13 repelling beads joined by 16 springs

Classical beads a to m move in a plane. Each of the springs ab, af, bc, bg, cd, de, ef, eg, gh, gk, hi, hm, ij, jk, kl, lm has the energy r²/2, and each of the 78 pairs of beads adds 1/r³, r being their distance. Springs can cross. Enclose the lowest energy E₀.

Bounds are rounded outwards (lower ones down, upper ones up), the best c down, and energies in other dimensions up. Unless stated otherwise, gaps come from the printed bounds.

For any w > 0, 1/r³ ≥ m(w) − wr²/2 with m = (5/2)(w/3)^(3/5), and equality at w = 3/r⁵. Giving each pair a weight w leaves Σ m(w) plus a quadratic form in the positions, with the matrix Ω = L − L(w), where L is the springs' graph Laplacian and L(w) that of the weights. So Ω ⪰ 0 proves E₀ ≥ Σ m(w).

Equal weights. The degrees are 2, 3, 2, 2, 3, 2, 4, 3, 2, 2, 3, 2, 2, and det(λ − L) = λ(λ − 1)²(λ − 3)²(λ² − 4λ + 1)(λ² − 6λ + 7)²(λ² − 8λ + 13). Its lowest nonzero root, 0.26795, must cover the eigenvalue 13w of L(w), so w = 0.02061 (rounded down) and E₀ ≥ 9.82.

Paths. There are 16, 26, 20, 16 pairs at graph distances D = 1, 2, 3, 4. Try w = c/D⁵. By Cauchy–Schwarz a pair's r² is at most D times the sum of r² along a shortest path, so it loads each spring there by c/D⁴, shared equally among such paths. The loads, divided by c, are
bg eg gh gk: 1 + 5/16 + 8/81 + 8/256 = 1.4425
ab bc de ef hi hm jk kl: 1 + 3/16 + 3/81 + 4/256 = 1.2402
af cd ij lm: 1 + 2/16 + 1/81 = 1.1373
Loads up to 1 keep Ω ⪰ 0, so c ≈ 0.6932. The unrounded c gives m ≈ 1.0380, 0.1297, 0.0384, 0.0162 and E₀ ≥ 21.00. Testing Ω directly allows c = 0.7709, for 22.39.

Free weights. E is convex in the Gram matrix of the beads, so its minimum in 12 dimensions is easy to find, and its unrounded distances give the best w, here rounded down.
pairs | D | r | w | m | r in 2D
ab bc de ef hi hm jk kl | 1 | 1.348 | 0.673 | 1.0197 | 1.29–1.65
af cd ij lm | 1 | 1.311 | 0.773 | 1.1081 | 1.27–1.28
bg eg gh gk | 1 | 1.433 | 0.497 | 0.8501 | 1.16–2.06
ac df im jl | 2 | 2.214 | 0.0563 | 0.2301 | 2.41–2.81
ae bd bf ce hj hl ik km | 2 | 2.046 | 0.0835 | 0.2915 | 1.34–2.41
ag cg dg fg gi gj gl gm | 2 | 2.245 | 0.0525 | 0.2207 | 1.48–3.00
be hk | 2 | 1.808 | 0.155 | 0.4225 | 1.32
bh bk eh ek | 2 | 2.564 | 0.027 | 0.1481 | 2.31–4.12
ad cf il jm | 3 | 2.574 | 0.0265 | 0.1464 | 2.65–3.12
ah ak bi bj bl bm ch ck dh dk ei ej el em fh fk | 3 | 3.344 | 0.00717 | 0.0668 | 2.08–4.97
ai aj al am ci cj cl cm di dj dl dm fi fj fl fm | 4 | 4.105 | 0.00257 | 0.0361 | 2.94–5.99
Ω has the diagonal 0.311, 0.752, 0.311, 0.311, 0.752, 0.311, 1.592, 0.752, 0.311, 0.311, 0.752, 0.311, 0.311, and exact elimination finds only the positive pivots 0.311, 0.408, 0.125, 0.08, 0.008, 0.002, 0.271, 0.302, 0.128, 0.004, 0.003, 0.003. So E₀ ≥ 24.67. Weights of 14 digits (0.02 s) give 24.69, and with the best of 150 descents in 2D,
24.69 ≤ E₀ ≤ 28.00.

Relative to the upper bound, the gap is 65% with equal weights, 25% with paths, 20% with the best c and 12% with free weights. The relaxed optimum spans 5 dimensions (numerically), with Σx² = 32.0, 4.90, 4.90, 3.35, 3.35 along its principal axes. The trial has Σx² = 46.0, 13.9. Of the gap, from unrounded values, 10.0% is the quadratic form Ω, and the tangents lose 90.0%, led by the rows of bg (27.0%), ae (14.6%) and ag (13.4%). The best energies found in 1D (54.66) and in 3D (24.73) obey the same bound.